From density inequalities to an energy bound: Pt¹⁹⁺

The platinum ion Pt¹⁹⁺ has 59 electrons and a fixed nucleus, with H = Σᵢ(−½∇ᵢ² − 78/rᵢ) + W (continuum, nonrelativistic, atomic units), where W sums 1/rᵢⱼ over 1711 pairs. A state with density ρ has kinetic energy T ≥ K∫ρ^(5/3) with K = 2.235 (Lieb–Thirring, with Frank, Hundertmark, Jex and Nam's constant), and ⟨W⟩ ≥ D(ρ) − C∫ρ^(4/3) with C = 1.68 (Lieb–Oxford), where D is the Hartree energy. Use them to bound Pt¹⁹⁺'s lowest energy E.

Bounds are rounded outwards (lower ones down, upper ones up). Gaps and percentages come from the printed numbers.

The Hartree–Fock determinant [Kr] 4d¹⁰ 4f¹³ ²F° gives E ≤ −17198. It has T = 17198 against K∫ρ^(5/3) = 12752, and a repulsion 316 below its Hartree energy against the allowance C∫ρ^(4/3) = 690 (ρ spherically averaged). So Lieb–Thirring gives away 4446, or 26% of T, and Lieb–Oxford 374.

Without W, Lieb–Thirring gives E ≥ −1.471 × 78² × 59^(1/3) ≥ −34841, where the exact shells give −78²(2/2 + 8/8 + 18/18 + 31/32) ≥ −24146. To keep W, use D(ρ) ≥ ∫Vρ − D(σ), which drops D(ρ − σ) ≥ 0. Here σ is a sum of Gaussians of charges q and radii a, with the potential V = Σq erf(r/a)/r. Then E ≥ 59μ − D(σ) + ∫min[Kρ^(5/3) − Cρ^(4/3) − (78/r − V + μ)ρ], minimized over ρ at each point. With (q, a) = (1.1, 0.0072), (6.2, 0.035), (18.9, 0.11), (32.6, 0.31) and μ = −24, E ≥ −26434. That is still 2288 below the bare shells.

Instead, apply Lieb–Thirring only to a share ε of T, just to tame the concave term, and keep the rest exact. As f(ρ) = εKρ^(5/3) − Cρ^(4/3) ≥ −C²ρ/(4εK), that costs about εT + 59C²/(4εK) = 17198ε + 18.6/ε, which suggests ε ≈ 0.033. The full bound is best at ε = 0.032, which leaves 59 electrons in h = −0.484∇² − 78/r + V − C²/(0.128K), a shift of about 9.87. Then (q, a) = (1.2, 0.011), (5.7, 0.045), (16.3, 0.13), (35.5, 0.38) gives D(σ) ≤ 5925.43 (the unrounded sum of self-energies near 52.2, 288, 815, 1323 and cross terms near 167, 169, 126, 762, 597, 1626) and, per electron, the lower bounds 1s² −2702.47, 2s² −467.77, 2p⁶ −449.63, 3s² −127.27, 3p⁶ −118.94, 3d¹⁰ −103.53, 4s² −45.81, 4p⁶ −42.29, 4d¹⁰ −35.86, 4f¹³ −27.30, so E ≥ −12100.60 − 5925.43 ≥ −18027.

A better line under f is a tangent to its convex envelope g, taken at the local value of σ: f(ρ) ≥ g(σ) + g′(σ)(ρ − σ). For ε = 0.046, g = f above ρ = (C/(2εK))³ = 545, where the determinant has about 15 electrons. Now h = −0.477∇² − 78/r + V + g′(σ), with (q, a) = (0.16, 0.0057), (1.2, 0.013), (5.7, 0.047), (16.4, 0.13), (35.5, 0.38). The tables give its terms at a few radii (adding V's parts as rounded), and then its filled levels beside the unscreened ones.

r | σ | V | g′(σ)
0.01 | 72300 | 16 + 87 + 135 + 142 + 105 = 485 | 204
0.02 | 18900 | 8 + 58 + 129 + 141 + 105 = 441 | 61.9
0.05 | 4450 | 3 + 24 + 99 + 136 + 105 = 367 | 9.51
0.1 | 957 | 2 + 12 + 57 + 119 + 103 = 293 | −5.43
0.2 | 214 | 0.8 + 6.0 + 28.5 + 79.6 + 96.4 = 211.3 | −6.86
0.5 | 20.6 | 0.3 + 2.4 + 11.4 + 32.8 + 66.5 = 113.4 | −6.86
1 | 0.114 | 0.2 + 1.2 + 5.7 + 16.4 + 35.5 = 59.0 | −6.86

subshell | electrons | −78²/(1.908n²) | determinant's orbital energy | level ≥
1s | 2 | −3189 | −2653 | −2604.97
2s | 2 | −797 | −461 | −455.33
2p | 6 | −797 | −443 | −439.74
3s | 2 | −354 | −122 | −122.83
3p | 6 | −354 | −113 | −115.33
3d | 10 | −354 | −97.9 | −101.14
4s | 2 | −199 | −39.1 | −42.37
4p | 6 | −199 | −35.4 | −39.07
4d | 10 | −199 | −28.6 | −32.88
4f | 13 | −199 | −19.6 | −24.38

With D(σ) ≤ 5996.60 (the unrounded sum of self-energies near 1.79, 44.2, 276, 825, 1323 and cross terms near 15.3, 21.7, 22.8, 16.9, 158, 170, 126, 763, 596, 1636) and ∫[σg′(σ) − g(σ)] ≤ 210.05, E ≥ −11672.98 − 5996.60 − 210.05 ≥ −17880. Other shares, with σ refitted, give:

ε | constant shift: E ≥ | tangent: E ≥ | gain
0.01 | −18919 | −18917 | 2
0.02 | −18162 | −18129 | 33
0.09 | −18763 | −18013 | 750
0.2 | −21200 | −18551 | 2649

Evaluating each step in the determinant splits the gap (uncertified):

step | constant, ε = 0.032 | tangent, ε = 0.046
Lieb–Oxford | 374 | 374
Lieb–Thirring on εT | 142 | 205
replacing f by a line | 300 | 95
D(ρ − σ) | 1 | 1
the rest (orbital relaxation, mesh and rounding) | 12 | 7

The pointwise, constant and tangent bounds miss the determinant by 54%, 4.8% and 4.0% of its energy. In the last, Lieb–Oxford causes 55% of the gap. The bound −17880 closes 90% of the bare shells' gap. Onsager's smearing, which needs no share of T, gives the best bound, E ≥ −17501. The pointwise, constant and tangent bounds took 0.5, 1 and 6 seconds, but the constant one started from the σ of Onsager's bound, which took 4.